Free energy of a spin-1 Heisenberg cluster of seven sites

Quantum spins a, b, c, d, e, f, g of size 1 have H = ΣJ S·S′ = 3 (a·b + a·e + b·c + b·e + c·d + d·g) + c·f + d·f + e·f + f·g. With ħ and Boltzmann's constant 1, bound F = −T ln Z at T = 5.

Bounds are rounded outwards (lower ones down, upper ones up), and the gaps between them come from the printed numbers.

There are 3⁷ = 2187 states. With X = S(S + 1) = 2, the means mₙ of Hⁿ over them are m₁ = 0, m₂ = ΣJ²XX′/3 = (6×9×2² + 4×2²)/3 = 232/3 and, with three triangles, abe, cdf and dfg, m₃ = (2/3)ΣΠ(JX) − ΣJ³XX′/6 = (2/3)(216 + 2×24) − 664/6 = 196/3. Exact integer traces give the next ones as 45824/3, 291580/9, 38789032/9, 133085540/9.

Adding angular momenta, 3 (a·b + a·e + b·e) ≥ −9, 3 c·(b + d) ≥ −9, f·(c + d + e + g) ≥ −5 and 3 d·g ≥ −6, so H ≥ −29. Parallel spins give the ceiling 22.

Z/2187 is the mean over the spectrum of φ(x) = exp(−(1/5)x), whose derivatives alternate in sign. A Gauss, Radau or Lobatto rule replaces the spectrum by a few weighted nodes with the same first K moments. It fixes none, one or both of those two ends as nodes, and the others are the roots of an orthogonal polynomial. By Hermite's remainder it overestimates Z if it has a node at −29, and otherwise underestimates it.
K = 2: Radau gives (8/95) φ(−29) + (87/95) φ(8/3) ≈ 27.81 + 0.54, so F ≥ −55.175.
   Radau gives (363/421) φ(−116/33) + (58/421) φ(22) ≈ 1.7416 + 0.0017, so F ≤ −41.230.
K = 3: Lobatto gives 0.037595 φ(−29) + 0.8701 φ(−910/841) + 0.09235 φ(22) ≈ 12.418 + 1.080 + 0.001, so F ≥ −51.465.
   Gauss, from the roots of 174x² − 147x − 13456, gives 0.52399 φ(−8.3817) + 0.4760 φ(9.226) ≈ 2.8012 + 0.0752, so F ≤ −43.734.
K = 4: Radau, from the roots of 137141x² − 718707x − 8997980, gives 0.0126403 φ(−29) + 0.6241 φ(−5.893) + 0.3633 φ(11.13) ≈ 4.1751 + 2.0282 + 0.0392, so F ≥ −47.609.
   Radau, from the roots of 33763x² + 200142x − 1807210, gives 0.3581550 φ(−10.85767) + 0.5994 φ(4.930) + 0.04245 φ(22) ≈ 3.1416 + 0.2236 + 0.0005, so F ≤ −44.519.
K = 5: Lobatto, from the roots of x² + 1.8596x − 57.928, gives 0.0058561 φ(−29) + 0.45798 φ(−8.5974) + 0.5038 φ(6.738) + 0.03241 φ(22) ≈ 1.9343 + 2.5563 + 0.1309 + 0.0004, so F ≥ −46.106.
   Gauss, from the roots of x³ − 1.56303x² − 196.197x + 55.5410, gives 0.212244 φ(−13.3943) + 0.6057 φ(0.2826) + 0.1821 φ(14.67) ≈ 3.0921 + 0.5724 + 0.0097, so F ≤ −44.958.
K = 6: Radau, from the roots of x³ − 6.97453x² − 167.837x + 410.596, gives 0.0025397 φ(−29) + 0.300580 φ(−11.2289) + 0.56115 φ(2.2991) + 0.13573 φ(15.904) ≈ 0.8389 + 2.8398 + 0.3543 + 0.0056, so F ≥ −45.431.
   Radau, from the roots of x³ + 7.88151x² − 140.211x − 449.991, gives 0.13383 φ(−15.169) + 0.53753 φ(−2.9092) + 0.3081 φ(10.20) + 0.02058 φ(22) ≈ 2.7805 + 0.9618 + 0.0401 + 0.0003, so F ≤ −45.103.

Twenty traces took 5 s. Gaps are relative to −T ln 2187 − F, which is 6.72 at the last row's midpoint, and K = 11 is skipped.
K | F ≥ | F ≤ | gap
6 | −45.431 | −45.103 | 4.9%
7 | −45.241 | −45.154 | 1.3%
8 | −45.191 | −45.170 | 0.31%
9 | −45.1781 | −45.1737 | 0.065%
10 | −45.17560 | −45.17469 | 0.014%
12 | −45.174933 | −45.174904 | 0.00043%
13 | −45.1749145 | −45.1749102 | 6.4×10⁻⁵%
For the lower bound at K = 6, the bond-by-bond floor −44 gives −46.194, and the floor −22.99 from a certified diagonalization gives −45.290.

The susceptibility has χT = tr M²e^(−H/T)/Z, with M = ΣSᶻ. The same rules bound that trace, on the spectrum weighted by M², and it is divided by the opposite bound on Z. The mean of M² over all states is ΣX/3 = 14/3, that of M²H is (2/9)ΣJXX′ = 176/9, and higher powers of H give 3976/9, 42104/9, 2862328/27, 4647272/3. With K = 12:
T | F ≥ | F ≤ | χT ≥ | χT ≤
20 | −155.700 | −155.699 | 3.791 | 3.792
10 | −80.569 | −80.568 | 3.113 | 3.114
5 | −45.175 | −45.174 | 2.220 | 2.221
5/2 | −30.25 | −30.22 | 1.37 | 1.40
5/4 | −26.17 | −24.81 | 0.25 | 3.71